Model of an ion on sidebands of two modes: bounds on ⟨σz⟩

A doublet (σz = ±1, σ₊ = σ₋† = |↑⟩⟨↓|) couples to untruncated oscillators a and b. In units of a's quantum,
H = a†a + 1.25b†b + 0.1σz + 0.6(a²σ₊ + a†²σ₋) + 0.6(b†σ₊ + bσ₋).
Enclose ⟨σz⟩ in the lowest of the states that H connects to |1,0,↓⟩ (one quantum in a, none in b).

Bounds are rounded outwards (lower ones down, upper ones up), and pivots are rounded down. Widths come from the printed numbers.

a²σ₊ annihilates |1,0,↓⟩, and b†σ₊ and a†²σ₋ alternately generate |1,0,↓⟩, |1,1,↑⟩, |3,1,↓⟩, |3,2,↑⟩, |5,2,↓⟩, …. In this chain d(n) = ⟨n|H|n⟩ and β(n) = ⟨n−1|H|n⟩², counting sites from 0.
|2j+1,j,↓⟩: d(2j) = (2j+1) + 1.25j − 0.1 = 3.25j + 0.9, β(2j) = 0.36(2j+1)(2j).
|2j+1,j+1,↑⟩: d(2j+1) = (2j+1) + 1.25(j+1) + 0.1 = 3.25j + 2.35, β(2j+1) = 0.36(j+1).
Thus d = 0.9, 2.35, 4.15, 5.6, 7.4, 8.85, 10.65, 12.1, … and β = 0, 0.36, 2.16, 0.72, 7.2, 1.08, 15.12, 1.44, ….

The lowest state is a trial state for H + εσz, whose lowest level therefore obeys E(ε) ≤ E(0) + ε⟨σz⟩. So E(0) is needed from above, and E(±ε) from below. The state ψ = (100, −53, 23, −5, 2) has Σψ² = 13367 and Σdψ² = 9000 + 6601.15 + 2195.35 + 140 + 29.6 = 17966.1, and the links subtract 2(5300√0.36 + 1219√2.16 + 115√0.72 + 10√7.2) ≥ 10191.9, so ⟨H⟩ ≤ (17966.1 − 10191.9)/13367 ≤ 0.5816. Its own value of σz, (−10000 + 2809 − 529 + 25 − 4)/13367 ≈ −0.576, is no bound.

For ε = 0.05, d(2j) = 3.25j + 0.85 and d(2j+1) = 3.25j + 2.4. For any weight q > 0, a link can lower the energy by at most qψ(n)² + (β/q)ψ(n−1)², by a completed square. So H ≥ diag R, with R(n) = d(n) − q(n) − β(n+1)/q(n+1) and q(0) = 0. The weights q(2j) = 1.25(2j+1) and q(2j+1) = 1.25(j+1) give, for n ≥ 1,
R(2j) = 3.25j + 0.85 − 1.25(2j+1) − 0.288 = 0.75j − 0.688,
R(2j+1) = 3.25j + 2.4 − 1.25(j+1) − 0.288(2j+2) = 1.424j + 0.574.
Beyond site 4, R(n) ≥ R(6) = 1.562 ≥ x = 0.5516, so there the pivots of H − x, eliminated inwards by p(n) = d(n) − x − β(n+1)/p(n+1), are at least q(n). From q(5) = 3.75, rounding down:
p(4): 6.7984 − 1.08/3.75 → 6.5104
p(3): 5.0984 − 7.2/6.5104 → 3.9924
p(2): 3.5484 − 0.72/3.9924 → 3.368
p(1): 1.8484 − 2.16/3.368 → 1.207
p(0): 0.2984 − 0.36/1.207 → 0.0001
All are positive, so E(0.05) ≥ 0.5516.

For ε = −0.05, d(2j) = 3.25j + 0.95 and d(2j+1) = 3.25j + 2.3. The same q gives R(2j) = 0.75j − 0.588 and R(2j+1) = 1.424j + 0.474. Beyond site 4, R(n) ≥ R(6) = 1.662 ≥ x = 0.609, and from q(5) = 3.75:
p(4): 6.841 − 1.08/3.75 → 6.553
p(3): 4.941 − 7.2/6.553 → 3.8422
p(2): 3.591 − 0.72/3.8422 → 3.4036
p(1): 1.691 − 2.16/3.4036 → 1.0563
p(0): 0.341 − 0.36/1.0563 → 0.0001
So E(−0.05) ≥ 0.609.

Hence ⟨σz⟩ ≥ (0.5516 − 0.5816)/0.05 = −0.6 and ⟨σz⟩ ≤ (0.5816 − 0.609)/0.05 = −0.548. With more digits in the energies:
last site kept | ε | lower | upper | width/range of σz
2 | ±0.1 | −0.73 | −0.41 | 0.16
2 | ±0.01 | −1.70 | 0.56 | 1.1
2 | ±0.001 | −11.8 | 10.6 | 11
4 | ±0.1 | −0.616 | −0.528 | 0.044
4 | ±0.01 | −0.588 | −0.562 | 0.013
4 | ±0.001 | −0.67 | −0.48 | 0.095
8 | ±0.1 | −0.615 | −0.529 | 0.043
8 | ±0.01 | −0.5794 | −0.5708 | 0.0043
8 | ±0.001 | −0.57554 | −0.57468 | 4.3e-4

The curvature −E″(0) ≈ 0.85 adds about 0.85|ε| to the width at small ε, while errors in the energies are divided by |ε|. From the row with last site 8 and ε = ±0.001, −0.57554 ≤ ⟨σz⟩ ≤ −0.57468.